How strongly can electrons and light ions of charge 2 bind?

Electrons of charge −1 and principal masses 1, 1 and 5 neutralize ions of charge 2 and principal masses 2, 2 and 20, in three dimensions, with Coulomb forces, in Hartree units. Both are fermions, whose numbers of flavours (spins and valleys, electrons first) are (4, 1), (4, 4), (6, 1), (6, 8) or (8, 4). We bound e, the least energy per ion over all numbers of particles.

The ratios of lower to upper bounds come from the printed numbers, and are rounded up.

Freeze one species, and let the other, with ν flavours and density ρ, move among them. By the Lieb–Thirring inequality its kinetic energy is at least K∫ρ^(5/3), with K = 0.3(6π²/(1.456ν))^(2/3)/m, where the geometric mean mass m is 1.71 for electrons and 4.309 for ions. Each step is rounded to the safe side.

Baxter's inequality bounds the whole Coulomb energy by −pΣ1/Dᵢ, Dᵢ being a moving particle's distance to the nearest frozen one, and p = 5 for electrons or 8 for ions. Add and subtract μ for each moving particle. Minimizing over ρ, the well (p/r − μ)₊ around each frozen particle costs at most w/√μ, with w = (π²/2)(0.6/K)^(3/2)p³. So e ≥ −2μ − w/√μ for electrons, and −μ − 2w/√μ for ions.

Flavours | (4, 1) | (4, 4) | (6, 1) | (6, 8) | (8, 4)
electrons move: K | 0.8234 | 0.8234 | 0.6283 | 0.6283 | 0.5187
w | 383.7 | 383.7 | 575.7 | 575.7 | 767.5
best μ | 21.0 | 21.0 | 27.5 | 27.5 | 33.3
e ≥ | −126 | −126 | −165 | −165 | −200
ions move: K | 0.8233 | 0.3267 | 0.8233 | 0.2058 | 0.3267
w | 1572 | 6289 | 1572 | 12578 | 6289
best μ | 135 | 341 | 135 | 541 | 341
e ≥ | −406 | −1023 | −406 | −1623 | −1023

Thomas–Fermi theory keeps the screening. By Teller's theorem its molecules lie above their separate atoms. For an atom of charge z, any screened potential zχ(br)/r with χ(0) = 1 gives E ≥ −1.6π(0.6/K)^(3/2)z^(5/2)I/√b − z²bJ/2, with I = ∫χ^(5/2)dy/√y and J = ∫χ′²dy. The best b turns that into −cz^(7/3)/K.

χ(y) | I, a Beta function | J | c ≤
(1 − y)², cut at 1 | B(1/2, 6) = 0.7388 | 4/3 | 2.376
(1 − y)³, cut at 1 | B(1/2, 17/2) = 0.6169 | 9/5 | 2.329
(1 + y)^(−1/2) | B(1/2, 3/4) = 2.396 | 1/8 | 2.365
(1 + y)^(−3/2) | B(1/2, 13/4) = 1.022 | 9/16 | 2.212

By the Lieb–Oxford inequality, exchange and correlation gain at most 1.64∫ρ^(4/3). A share x of the kinetic energy caps that at 1.64²/(4xK) for each moving particle (all for unit charge; moving ions have z = 1/2, and 16 times the energy). So e ≥ −a/(1 − x) − s/x, which at best is −(√a + √s)², with the atoms' a = 11.15/K and s = 1.3448/K for electrons, and 14.05/K and 10.7584/K for ions. Finally, split H = (T₁ + θV) + (T₂ + (1 − θ)V) to use both kinetic energies. Bounds −A and −B go with the coupling's square, so e ≥ −θ²A − (1 − θ)²B, or −AB/(A + B) at best.

Flavours | (4, 1) | (4, 4) | (6, 1) | (6, 8) | (8, 4)
electrons move: a | 13.55 | 13.55 | 17.75 | 17.75 | 21.50
s | 1.634 | 1.634 | 2.141 | 2.141 | 2.593
e ≥ | −24.6 | −24.6 | −32.3 | −32.3 | −39.1
ions move: a | 17.07 | 43.01 | 17.07 | 68.28 | 43.01
s | 13.07 | 32.94 | 13.07 | 52.28 | 32.94
e ≥ | −60.1 | −152 | −60.1 | −241 | −152
electrons' θ, by Teller | 0.71 | 0.86 | 0.65 | 0.88 | 0.80
e ≥, both, by Baxter | −96.2 | −113 | −118 | −150 | −168
e ≥, both, by Teller | −17.5 | −21.2 | −21.1 | −28.5 | −31.1

From above, distant atoms with two electrons in one spherical 1s orbital and the direction-averaged reduced mass 12/13 give e ≤ −2.628. Fermi seas at ion density n give tn^(2/3) − un^(1/3), or −u²/(4t) at best.

Flavours | (4, 1) | (4, 4) | (6, 1) | (6, 8) | (8, 4)
t, kinetic | 4.416 | 3.778 | 3.621 | 2.828 | 2.536
u, exchange | 4.736 | 3.501 | 4.560 | 2.890 | 3.213
e ≤, seas | −1.26 | −0.811 | −1.43 | −0.738 | −1.01
best lower/best upper | 6.66 | 8.07 | 8.03 | 10.9 | 11.9

So the matter is stable, and its binding is known to within a factor that runs from 6.66 to 11.9.